Exactly solvable pieces for the spin-1/2 Heisenberg model on the square-kagome lattice, J = (1, 1)

Spins 1/2 sit on the infinite square-kagome lattice (corner-sharing triangles around squares and octagons). Its 2D cell has six sites (A1, A2, B1 to B4), and B2(0,1) is B2 shifted by (0,1) cells. Each cell's twelve bonds form two symmetry classes:
class 1, J₁ = 1: A1–B1, A1–B2(0,1), A1–B3, A1–B4(0,1), A2–B1(−1,0), A2–B2(−1,0), A2–B3, A2–B4 (making a connected net)
class 2, J₂ = 1: B1–B2, B1–B3, B2–B4, B3–B4 (making squares)
H = Σ J Sᵢ·Sⱼ counts each bond once, with ħ = 1. Bound the ground-state energy per site, e.

Decimal bounds are rounded outwards (lower ones down, upper ones up). Gaps and percentages come from the printed numbers.

Let cₖ be the mean of ⟨S·S⟩ over class k. The classes have 4/3 and 2/3 bonds per site, so e = (4/3)c₁ + (2/3)c₂. An operator inequality on a small piece, averaged over its symmetry copies, constrains c₁ and c₂ in any state. Minimizing e under such constraints gives a lower bound. A piece's sites are numbered as listed, and a sum of spins shares its letter with its quantum number.

Single bonds allow −3/4 ≤ c₁, c₂ ≤ 1/4, so e ≥ −3/2, with the optimum c = (−3/4, −3/4).

Stars.
(a) On the four-arm star {A1, B1, B3, B2(0,1), B4(0,1)}, K = S₂+S₃+S₄+S₅ and T = S₁+K give S₁·K = (1/2)T(T+1) − (1/2)K(K+1) − 3/8, with minimum −3/2 at (K, T) = (2, 3/2) (next −1 at (1, 1/2), then 0 at (0, 1/2)). Its four bonds of class 1 give 4c₁ ≥ −3/2, which the last optimum's −3 violates.
(b) The four-arm star {B1, A1, B2, B3, A2(1,0)} has the levels of (a). Its bonds 1–2, 1–5 (class 1) and 1–3, 1–4 (class 2) give 2c₁ + 2c₂ ≥ −3/2, which the last optimum's −3 violates.
By (a) and (b), e = (1/6)(4c₁) + (1/3)(2c₁ + 2c₂) ≥ −1/4 − 1/2 = −3/4, now at c = (−3/8, −3/8).

Simplices.
(c) On the triangle {A1, B1, B3}, T = S₁+S₂+S₃ gives S₁·S₂ + S₁·S₃ + S₂·S₃ = (1/2)T(T+1) − 9/8, with minimum −3/4 at T = 1/2 (next 3/4 at 3/2). Its bonds 1–2, 1–3 (class 1) and 2–3 (class 2) give 2c₁ + c₂ ≥ −3/4, which the last optimum's −9/8 violates.
By (c), e = (2/3)(2c₁ + c₂) ≥ −1/2, now at c = (−1/8, −1/2).

Complete multipartite pieces.
(d) On the square {B1, B4, B2, B3} (opposite corners first), K = S₁+S₂, L = S₃+S₄ and T = K+L give K·L = (1/2)T(T+1) − (1/2)L(L+1) − (1/2)K(K+1), with minimum −2 at (K, L, T) = (1, 1, 0) (next −1 at (1, 1, 1)). Its four bonds of class 2 give 4c₂ ≥ −2, which the last optimum's −2 just meets.
They gain nothing, as c = (−1/8, −1/2) still satisfies the one inequality kept for these pieces.

Pieces with weighted inner bonds gain nothing, as c = (−1/4, −1/4) has the same energy and satisfies the earlier ones and all 11 inequalities kept for these pieces, which aren't listed here.

Trial states give upper bounds.
Point the spins in a plane, with A1 at 0°, A2 at 0°, B1 at 120°, B2 at 240°, B3 at 240°, B4 at 120° in every cell. Then c₁ = (1/4)cos 120° and c₂ = (1/4)cos 120°, so e ≤ −1/4 = −0.25.
Or isolate the bonds {A1, B1}, {A2, B3} and {B2, B4}, repeated in every cell. Rotation-averaged ground states make all other bonds vanish. So e ≤ (−3 × 3/4)/6 = −3/8 = −0.375.

Each row keeps the pieces above it, except in the last column. Gaps run from the exact fractions above to the −3/8 of the product of pieces, relative to its magnitude.
pieces added | inequalities kept for these pieces (the strongest for each left side) | e ≥ | gap | e ≥ from these and single bonds
single bonds | 4 | −1.5000 | 300% | −1.5000
stars | 5 | −0.7500 | 100% | −0.7500
simplices | 1 | −0.5000 | 33% | −0.5000
complete multipartite pieces | 1 | −0.5000 | 33% | −1.3334
pieces with weighted inner bonds | 11 | −0.5000 | 33% | −0.5000
The last column also rests on:
  4c₁ + 2c₂ ≥ −3/2, from weights 1 (1–2, 1–3, 1–4, 1–5, 2–3, 4–5) on the bow tie {A1, B1, B3, B2(0,1), B4(0,1)}
  for complete multipartite pieces, e = (4/3)c₁ + (1/6)(4c₂) ≥ −1 − 1/3 = −4/3
  for pieces with weighted inner bonds, e = (1/3)(4c₁ + 2c₂) ≥ −1/2
Of the inequalities kept in all rows together, 13 aren't printed above, as no bound in the table needs them.

So −0.5000 ≤ e ≤ −0.3750. With e ≤ −3/8, single bonds and the lettered inequalities force −0.375 ≤ c₁ ≤ −0.031; −0.500 ≤ c₂ ≤ 0.188.

Varying J₂ alone also uses:
  8c₁ + 2c₂ ≥ −5/2, from weights 2 (1–2, 1–3, 1–4, 1–5) and 1 (2–3, 4–5) on the bow tie {A1, B1, B3, B2(0,1), B4(0,1)}
  6c₁ + 4c₂ ≥ −5/2, from weights 2 (1–2, 1–3, 1–4, 1–5) and 1 (2–3, 4–5) on the bow tie {B1, A1, B3, B2, A2(1,0)}
The bound is then a broken line:
J₂ | optimal c | e ≥
0 to 1/2 | (−3/8, 1/4) | −1/2 + (1/6)J₂
1/2 to 4/3 | (−1/4, −1/4) | −1/3 − (1/6)J₂
4/3 to 2 | (−1/12, −1/2) | −1/9 − (1/3)J₂